Two bosons in a one-dimensional trap with a point barrier

Two identical bosons A of mass 1 move on a continuous line, each in a harmonic trap with ħ = ω = 1, at whose centre sits a fixed point barrier B. Pairs repel by gδ(x − x′), with g(AA) = 5 and g(AB) = 1. E is the second level of odd parity.

Bounds are rounded outwards (lower ones down, upper ones up). Gaps come from the printed numbers.

In mass-scaled coordinates this is a plane oscillator, where a pair of reduced mass μ makes a δ line of strength γ = g√μ: 5√(1/2) = 3.5355 for AA and 1√1 = 1.0000 for AB. Each ordering fills a wedge of angle φ, with cos²φ = (1/2) × 1/1² = 1/2 (45.00°) for AAB and φ = 90° for ABA. Free levels are 2, 4, 4, 6, 6, 6, 8, 8, …, and hard cores on all three pairs give 1 + 360°/90.00° in ABA, so 4 ≤ E ≤ 5.

In the free states with (3, 0) and (1, 2) quanta along and across AA, √π V = 3.5355 × [[1, 0], [0, 1/2]] + 2 × 1.0000 × [[5/16, 0.1083], [0.1083, 7/16]] ≈ [[4.161, 0.217], [0.217, 2.643]], with eigenvalues 2.613 and 4.191, so first order estimates 4 + 2.613/√π = 5.474, beyond even the hard-core value.

Weinstein weakens each line by letting it act on only n Hermite modes. With G their free resolvent, each negative eigenvalue of 1/γ + G(ε) is a level lifted above ε. Take ε = 4.24 and the mode x exp(−x²/2), which leaves 2.74 for the motion across. On one line G = Γ(−1.12)/2Γ(−0.62) = −1.0706. Between lines whose directions differ by θ, √π G = Σⱼ C(2j, j) 4⁻ʲ cos²ʲ⁻¹θ (cos²θ − 2j sin²θ)/(2j + 2 − ε):
AA and AB, θ = 45.00°: √(1/2) × [−1/2.24 + (1/4)/0.24 − (9/32)/1.76 − (25/128)/3.76 − (245/2048)/5.76 + …], so the whole series gives G = 0.1382
AB and the other AB, θ = 180° − 90.00°: G = 0 at a right angle.
On AA and the normalized sum of the AB modes (whose coupling to AA gains √2), 1/γ + G = [[0.2828 − 1.0706, 0.1954], [0.1954, 1.0000 − 1.0706 + 0]], with eigenvalues −0.838 and −0.021. Of three free levels under 4.24, one can stay, so E ≥ 4.24. At 4.29, [[−0.575, 0.096], [0.096, 0.142]] lifts one of three, too few.

Rayleigh–Ritz with polynomials in each wedge's polar coordinates gives upper bounds. Gaps are relative to the shift from 4, about 0.699.
n | trial functions | lower | upper | gap | time
1 | hard cores | 4.24 | 5.00 | 109% | 70 ms
2 | hard cores | 4.69 | 5.00 | 44% | 80 ms
4 | 40 | 4.698963 | 4.699010 | 0.0067% | 80 ms
8 | 84 | 4.6989767 | 4.6989782 | 0.00021% | 0.14 s
16 | 180 | 4.69897791 | 4.69897812 | 3.0×10⁻⁵% | 0.26 s
So 4.69897791 ≤ E ≤ 4.69897812. Eight modes give 4.254 without AA (whose trial ⟨V⟩ is 0.204) and 4.607 without AB (whose trial ⟨V⟩ is 0.043).

The same methods enclose the other low levels of this symmetry.
level | free | bounds (lower at n = 8) | all cores hard
lowest | 2 | [3.324193, 3.324260] | 1 + 180°/45.00° ≈ 5.000 in AAB
third | 4 | [5.22157, 5.22185] | 3 + 180°/45.00° ≈ 7.000 in AAB
fourth | 6 | [6.651144, 6.651152] | 3 + 360°/90.00° ≈ 7.000 in ABA
fifth | 6 | [7.036104, 7.036108] | 5 + 180°/45.00° ≈ 9.000 in AAB
sixth | 6 | [7.14418, 7.14487] | 1 + 360°/45.00° ≈ 9.000 in AAB

Scaling all couplings:
g(AA), g(AB) | lower at n = 16 | upper
0.5, 0.1 | 4.1381848 | 4.1381849
2.5, 0.5 | 4.5039655 | 4.5039660
10, 2 | 4.8367989 | 4.8367991
50, 10 | 4.9658802 | 4.9658804